Choosing moments to bound the energy of a seven-site cluster with 10 bonds in the Hubbard model

The seven sites have one orbital each, and the 10 bonds are 1–2–3–4–5–6, 1–7, 2–4, 3–6, 3–7 and 4–7. The Hamiltonian is H = −t Σ hᵢⱼ + U Σ nᵢ↑nᵢ↓, where hᵢⱼ = Σσ (c†ᵢσ cⱼσ + h.c.) hops along a bond. Here t = 1 and U = 6, so energies are in units of t.

E₀ is the lowest energy of this finite lattice model with four electrons. Which of 11 families of constraints raise a lower bound on it most cheaply?

Bounds are rounded outwards (lower ones down, upper ones up), and in the table of candidates, shares between 1.5% and 2% are rounded down. Unless stated otherwise, gaps and percentages come from the printed numbers.

The one-electron levels are −3.103, −1.146, 0 (three times), 2 and 2.249, so four free electrons close a shell below a gap of 1.146, at a total of −8.50. With the interaction, the best determinant found, which breaks spin symmetry with |n↑ − n↓| up to 0.74, gives E₀ ≤ −5.60325, and a Lanczos vector of spin 0 over 441 determinants gives E₀ ≤ −6.71292. Their difference, 1.10967, serves as the correlation energy.

A ground state makes the matrix ⟨A†B⟩ positive semidefinite for A, B in any list of operators, and has ⟨A†(Σnᵢ − 4)⟩ = 0, so the least ⟨H⟩ under these conditions is a lower bound. The first list has 1, cᵢσ, nᵢ, nᵢ↑nᵢ↓, cᵢ↑cᵢ↓, the spins Sᵢ and their adjoints. Averaging over spin rotations and the four permutations of the sites that preserve H leaves 75 unknown moments, and the bound is −8.49829, which up to rounding is no better than dropping the interaction. No state has the optimal moments found. They make site 5 empty, single and double with probabilities p₀ = 0.273, p₁ = 0.727 and p₂ = 0.000, for which Cauchy–Schwarz limits √(⟨h₄₅⟩² + ⟨h₅₆⟩²) to √(8p₁)(√p₀ + √p₂) = 1.26, yet they have √(0.650² + 1.454²) = 1.59.

At site 2 the equations of motion are
  [c₂↑, H] = −c₁↑ − c₃↑ − c₄↑ + 6n₂↓c₂↑,
  [n₂↓c₂↑, H] = 6n₂↓c₂↑ − (n₂↓c₁↑ − S⁻₂c₁↓ + c†₁↓c₂↑c₂↓) − (n₂↓c₃↑ − S⁻₂c₃↓ + c†₃↓c₂↑c₂↓) − (n₂↓c₄↑ − S⁻₂c₄↓ + c†₄↓c₂↑c₂↓).
They suggest some of these 11 candidates, each taken together with adjoints, spin-rotated images and i ↔ j:
- Hubbard operators: nᵢ↓cᵢ↑ on the 7 sites
- singlet pairs: cᵢ↑cⱼ↓ − cᵢ↓cⱼ↑ on the 10 bonds
- triplet pairs: cᵢ↑cⱼ↑ on the 10 bonds
- spin-dressed electrons: Sᶻᵢcⱼ↑ + S⁻ᵢcⱼ↓ on the 10 bonds
- charge-dressed electrons: nᵢcⱼ↑ on the 10 bonds
- pair-dressed holes: c†ⱼ↓cᵢ↑cᵢ↓ on the 10 bonds
- spin-3/2 operators: S⁺ᵢcⱼ↓ on the 10 bonds
- exchange operators: Sᵢ·Sⱼ on the 10 bonds
- distant charge dressings: nᵢcₖ↑ on the 9 pairs i, k two bonds apart
- distant hops: c†ᵢσ cₖσ′ on the 9 pairs i, k two bonds apart
- three-site operators: the spin-½ parts of c†cc, one factor per site, on the 17 connected triples

Each round tries every candidate left. The table gives the share of the remaining gap that it closes, and in brackets the moments that it adds. Of those that close at least 2% and a third of the round's largest share, the best per added moment is kept. A row ends when its family is kept. We stop after six rounds. Figures for sets whose bounds aren't printed use unrounded values.

candidate | round 1 | round 2 | round 3 | round 4 | round 5 | round 6
Hubbard operators | 75% (27)
singlet pairs | 1.8% (43) | 0% (35) | 0% (35) | 0.1% (27) | <0.1% (27) | 1% (15)
triplet pairs | 0% (15) | 0% (15) | 0% (15) | 0% (7) | 0.2% (7) | 0.1% (7)
spin-dressed electrons | 0% (97) | 54% (113)
charge-dressed electrons | 1% (95) | 21% (111) | 33% (162)
pair-dressed holes | 49% (87) | 6% (111) | 18% (158) | 26% (209) | 33% (253)
spin-3/2 operators | 0% (85) | 0% (75) | 16% (22) | 2% (22) | 4% (22) | 1% (22)
exchange operators | 0% (51) | 0% (51) | 0% (49) | 0% (39) | 0% (34) | 0% (34)
distant charge dressings | 0% (83) | 22% (98) | 21% (173) | 33% (147)
distant hops | 0% (96) | 0% (89) | 3% (71) | 1% (59) | 1% (45) | 0.2% (45)
three-site operators | 3% (723) | 35% (855) | 73% (969) | 91% (936) | 92% (1014) | 95% (920)

round | added | moments | largest block | seconds for the kept set | E₀ ≥ | gap/correlation energy
1 | Hubbard operators | 102 | 8 | 0.04 | −7.15971 | 40%
2 | spin-dressed electrons | 215 | 16 | 0.09 | −6.91721 | 18%
3 | charge-dressed electrons | 377 | 24 | 0.2 | −6.84903 | 12%
4 | distant charge dressings | 524 | 29 | 0.4 | −6.80458 | 8.3%
5 | pair-dressed holes | 777 | 37 | 0.7 | −6.77473 | 5.6%
6 | three-site operators | 1697 | 70 | 8.7 | −6.71607 | 0.28%

The spin-dressed electrons work together with the Hubbard operators: they raise the bound by under 0.001 in round 1, but by 0.24250 in round 2. Once the Hubbard operators are in, the gain from pair-dressed holes falls from 0.882 to 0.027. Leaving one family out of the final set multiplies its gap by 7.4 (Hubbard operators), 13 (spin-dressed electrons), 5.2 (charge-dressed electrons), 1.90 (distant charge dressings), 2.2 (pair-dressed holes) and 20 (three-site operators).

Here are some uncertified moments of the optima found, beside the symmetry-averaged trial state's. Spin correlations are left out where the energy needn't fix them yet.

moment | round 1 | round 2 | round 6 | trial state
⟨n₁⟩ | 0.565 | 0.628 | 0.621 | 0.620
⟨n₂⟩ | 0.524 | 0.497 | 0.502 | 0.503
⟨n₃⟩ | 0.554 | 0.536 | 0.527 | 0.527
⟨n₅⟩ | 0.639 | 0.652 | 0.660 | 0.660
⟨n₁↑n₁↓⟩ | 0.008 | 0.013 | 0.018 | 0.018
⟨n₂↑n₂↓⟩ | 0.013 | 0.013 | 0.015 | 0.015
⟨n₃↑n₃↓⟩ | 0.020 | 0.021 | 0.025 | 0.025
⟨n₅↑n₅↓⟩ | 0.009 | 0.016 | 0.020 | 0.020
⟨h₁₂⟩ | 0.828 | 0.829 | 0.814 | 0.815
⟨h₂₃⟩ | 0.701 | 0.677 | 0.672 | 0.671
⟨h₃₄⟩ | 0.846 | 0.920 | 0.939 | 0.941
⟨h₃₆⟩ | 0.683 | 0.658 | 0.632 | 0.631
⟨h₅₆⟩ | 1.043 | 1.000 | 1.019 | 1.022
⟨S₁·S₂⟩ | – | −0.095 | −0.103 | −0.103
⟨S₂·S₃⟩ | – | −0.062 | −0.056 | −0.055
⟨S₃·S₄⟩ | – | −0.144 | −0.140 | −0.140
⟨S₃·S₆⟩ | – | −0.029 | −0.029 | −0.029

The mean occupations per one-electron orbital, each rounded on its own, are:

level | round 1 | round 2 | round 6 | trial state
−3.103 | 1.926 | 1.879 | 1.862 | 1.863
−1.146 | 1.520 | 1.607 | 1.684 | 1.686
0.000 | 0.185 | 0.160 | 0.124 | 0.123
2.000 | 0.0002 | 0.025 | 0.057 | 0.057
2.249 | 0.0002 | 0.009 | 0.026 | 0.026

With the multipliers checked in interval arithmetic, the families kept give −6.71607 ≤ E₀ ≤ −6.71292. For other values of U, here is the bracket with the first list and Hubbard operators, and the share of it that one more family closes.

U | −8 | −2 | 1 | 2 | 4 | 8 | 16
E₀ ≤ | −18.532 | −10.043 | −7.982 | −7.590 | −7.053 | −6.482 | −6.025
E₀ ≥ | −19.167 | −10.281 | −8.034 | −7.741 | −7.385 | −7.001 | −6.657
singlet pairs | 0% | 0% | 0% | 0% | 0% | 0% | 0%
triplet pairs | 0% | 0% | 0% | 0% | 0% | 0% | 0%
spin-dressed electrons | 14% | 34% | 55% | 56% | 56% | 53% | 49%
charge-dressed electrons | 41% | 44% | 40% | 33% | 25% | 19% | 14%
pair-dressed holes | 17% | 22% | 15% | 12% | 8% | 5% | 3%
spin-3/2 operators | 0% | 0% | 0% | 0% | 0% | 0% | 0%
exchange operators | 0% | 0% | 0% | 0% | 0% | 0% | 0%
distant charge dressings | 18% | 41% | 33% | 30% | 25% | 20% | 14%
distant hops | 0% | 0% | 0% | 0% | 0% | 0% | 0%
three-site operators | 16% | 49% | 53% | 46% | 38% | 33% | 29%